Closed-form bounds for a C₂₂H₁₆ hydrocarbon with four hexagons in the Hubbard model

The molecule is C₂₂H₁₆, with the SMILES C=Cc1ccc(-c2c3ccccc3cc3ccccc23)cc1. Its 22 carbons, numbered in that order, have one π orbital each, and the 25 bonds are 1–2–…–20, 21–22, 3–22, 6–21, 7–20, 8–13 and 15–20. The Hamiltonian is H = −t Σ hᵢⱼ + U Σ nᵢ↑nᵢ↓, where hᵢⱼ = Σσ (c†ᵢσ cⱼσ + h.c.) hops along a bond. Here t = 1 and U = 12, so energies are in units of t.

We bracket E₀, the lowest energy of this finite lattice model with 22 π electrons, from the bond graph and its spectrum. Working figures are rounded, while bounds come from interval arithmetic.

Bounds are rounded outwards (lower ones down, upper ones up), and working figures to the nearest. Gaps and percentages come from the printed bounds, and a percentage after “at least” is rounded down.

The graph is bipartite, with the 11 atoms 1, 3, 5, 7, 9, 11, 13, 15, 17, 19 and 21 on one sublattice and 11 on the other, so by Lieb's theorem the ground state has spin 0. Its adjacency matrix A has no zero eigenvalues, and the eigenvalues are ±x, where y = x² solves y¹¹ − 25y¹⁰ + 265y⁹ − … − 64 = 0. So x = 2.50679, 2.15678, 2, 1.69010, 1.41421, 1.24549, 1 (three times), 0.73678 and 0.33731. Dropping the repulsion gives E₀ ≥ −2Σx ≥ −30.175.

At half filling the repulsion equals 6Σ(nᵢ − 1)². Give each atom all of its repulsion and half of each hop. Its d neighbours act as one orbital with hopping √d/2, so that star's lowest energy is 3 − √(9 + d). With one of degree 1, 14 of degree 2 and seven of degree 3, E₀ ≥ −0.1623 − 14×0.3167 − 7×0.4642 = −7.8455.

Langer and Mattis's bound splits H − 66 by spin, into two copies of Tσ + 3Σsᵢ(nᵢσ − ½), where Tσ is one spin's hopping and sᵢ = 2nᵢ,−σ − 1 = ±1 is conserved. With s the diagonal matrix of those signs, each is at least −½tr√(A² + 9 − 3(As + sA)). Changing sign on one sublattice reverses only the last term, so by concavity it can be dropped:
E₀ ≥ 66 − tr√(A² + 9) ≈ 66 − 2(3.9095 + 3.6948 + 3.6056 + 3.4433 + 3.3166 + 3.2483 + 3×3.1623 + 3.0891 + 3.0189) = −7.6260, and the certified bound is E₀ ≥ −7.626.

For upper bounds, let the two spins fill the negative levels of −A with opposite staggered potentials ±Δ. At Δ = 5.8, with ω = √(x² + Δ²), each eigenvalue ±x contributes −x²/ω to the hopping energy and Δ/ω to the total staggered moment.

x | eigenvalues | ω | x²/ω | Δ/ω
2.50679 | 2 | 6.3185 | 0.9945 | 0.9179
2.15678 | 2 | 6.1880 | 0.7517 | 0.9373
2.00000 | 2 | 6.1351 | 0.6520 | 0.9454
1.69010 | 2 | 6.0412 | 0.4728 | 0.9601
1.41421 | 2 | 5.9699 | 0.3350 | 0.9715
1.24549 | 2 | 5.9322 | 0.2615 | 0.9777
1.00000 | 6 | 5.8856 | 0.1699 | 0.9855
0.73678 | 2 | 5.8466 | 0.0928 | 0.9920
0.33731 | 2 | 5.8098 | 0.0196 | 0.9983

The hopping energy is −8.1792, and the moment per atom is m = 0.96879. Each atom's double occupancy is (1 − mᵢ²)/4, and uneven moments only lower the total, so this spin-density wave's repulsion is at most 66(1 − m²) ≈ 4.0554, and E₀ ≤ −4.123. A self-consistent unrestricted determinant reaches −4.126, with |n↑ − n↓| = 0.99 (1), 0.97 (2, 4, 5, 9, 10, 11, 12, 14, 16, 17, 18, 19, 21, 22) and 0.96 (3, 6, 7, 8, 13, 15, 20) on the atoms in brackets.

A product of singlets puts the six-electron ground state on the hexagons {3, 4, 5, 6, 21, 22}, {8, 9, 10, 11, 12, 13} and {15, 16, 17, 18, 19, 20} (at most −1.3998 each) and the two-electron one on 1–2 (6 − √40 = −0.3246), and leaves one electron on each of atoms 7 and 14. The other six bonds average to zero, so E₀ ≤ −4.523.

With the product of singlets, −7.626 ≤ E₀ ≤ −4.523, a gap of 69% of that state's binding energy from separate atoms. A matrix-product state of bond dimension 200 reaches −5.449, so at least 29% of that gap is on the upper side. Redoing the closed-form constructions at other U, with Δ retuned (to 0, the free determinant, for U ≤ 2), gives:

U | E₀ ≥ | ≤ spin-density wave | ≤ product of singlets | gap to the best of these
0.5 | −27.592 | −27.424 | −23.591 | 0.61%
1 | −25.323 | −24.674 | −21.364 | 2.6%
2 | −21.568 | −19.174 | −17.464 | 12%
4 | −16.291 | −11.497 | −11.834 | 38%
8 | −10.538 | −6.107 | −6.616 | 59%
16 | −5.925 | −3.106 | −3.427 | 73%